Three proposed lower bounds for 7 electrons (5 up, 2 down) in a 2D trap

In the 2D continuum and in oscillator units, 7 electrons (5 up, 2 down) have H = Σ (pᵢ² + rᵢ²)/2 + Σ 12/rᵢⱼ, with 21 pairs. E is the lowest energy.
Test these claims.
(a) Keep 0.1 of the trap with the kinetic energy, which scales the energy without repulsion, 14, and 0.9 with the repulsion, for a classical minimum: E ≥ 14·√0.1 + 0.9^(1/3)·378/84^(1/3).
(b) Use 1/r ≥ 3/(2·4.5) − r²/(2·4.5³). Each electron's 6 partners reduce its spring constant by 72/4.5³, and the terms rᵢ·rⱼ average to zero, so E ≥ 14·√(1 − 72/4.5³) + 378/4.5.
(c) The oscillator shells give at least 14, and by convexity the classical potential energy is at least 378/84^(1/3), so E ≥ 14 + 378/84^(1/3).

Final and intermediate bounds are rounded outwards (lower ones down, upper ones up) unless marked otherwise, with their coefficients rounded in the safe direction. Gaps come from the printed bounds.

1. A determinant. Fill the unit oscillator's orbitals, labelled by right and left circular quanta: (0,0) (1,0) (0,1) (2,0) (0,2) for spin up; (0,0) (1,0) for spin down. The pair distribution follows from the form factors ⟨a|e^(ik·r)|b⟩, quoted without e^(−x/2), where x = k²/2. Each mode contributes the Laguerre polynomial Lₙ(y) on the diagonal, and the squared modulus (m!/n!)y^(n−m)[Lₘ^(n−m)(y)]² between m < n quanta, with y = x/2. The squared form factors between different orbitals are x/2 for (0,0)(1,0), (0,0)(0,1); x²/8 for (0,0)(2,0), (0,0)(0,2); x²/4 for (1,0)(0,1); x − x²/2 + x³/16 for (1,0)(2,0), (0,1)(0,2); x³/16 for (1,0)(0,2), (0,1)(2,0); x⁴/64 for (2,0)(0,2).
The diagonal form factors sum to 7 − 7x/2 + x²/4, whose square is 49 − 49x + 63x²/4 − 7x³/4 + x⁴/16.
Exchange removes the sum of all squared moduli, 5 + 2x² + x⁴/16 (spin up) and 2 + x²/4 (spin down).
Halving the rest, Σ⟨e^(ik·rᵢⱼ)⟩ = (21 − 49x/2 + 27x²/4 − 7x³/8)e^(−x). By Fourier transformation, xʲe^(−x) adds to ⟨rˢ⟩ the Gaussian's value times (−s/2)(1 − s/2)…(j − 1 − s/2).
In Σ⟨1/rᵢⱼ⟩ the powers of x count as 1, 1/2, 3/4, 15/8 times √(π/2), which gives (21 − 49/4 + 81/16 − 105/64)·√(π/2) ≤ 15.256.
No particle can lose a quantum, so the centre of mass is in its ground state, and the relative motion has the oscillator energy 7 + 6 = 13, half of it kinetic.

2. The upper bound. Stretching only the relative coordinates by t gives ⟨H⟩ ≤ 1 + 13/(2t²) + 13t²/2 + 183.08/t. At t = 2.4, E ≤ 115.9.

3. A bound that holds. 1/r is convex in r², so 1/r ≥ 3/(2d) − r²/(2d³) for any d > 0, which leaves a solvable oscillator. The sum of rᵢⱼ² is the particle number times the sum of squared distances from the centre of mass, so only the relative modes soften, to a frequency Ω. Here Ω² = 1 − 84/d³ and the constant is 378/d. Filling shells, the relative modes give at least 13Ω. At and near the optimized d:
d = 4.5: Ω = √(1 − 84/4.5³) ≥ 0.2796 and E ≥ 1 + 13·0.2796 + 378/4.5 ≥ 88.6
d = 5.6: Ω = √(1 − 84/5.6³) ≥ 0.7222 and E ≥ 1 + 13·0.7222 + 378/5.6 ≥ 77.8

4. The claims.
(a) comes to 87.7 (rounded down), and is sound. The trap is at least Σ rᵢⱼ²/14, and each of the 21 terms 0.9r²/14 + 12/r is bounded by its own minimum.
(b) comes to about 90.4, which the bounds here don't decide. The argument fails. Σ rᵢ·rⱼ over pairs can be as low as −Σ rᵢ²/2, which replaces 6 by 7 for the relative modes.
(c) comes to about 100.3, which the bounds here don't decide. The argument fails. Both numbers use the whole trap.

Result: 88.6 ≤ E ≤ 115.9. Relative to the trial energy's rise above the free level, 115.9 − 14 = 101.9, the gaps are 26.8% (tangent) and 27.7% (claim (a)).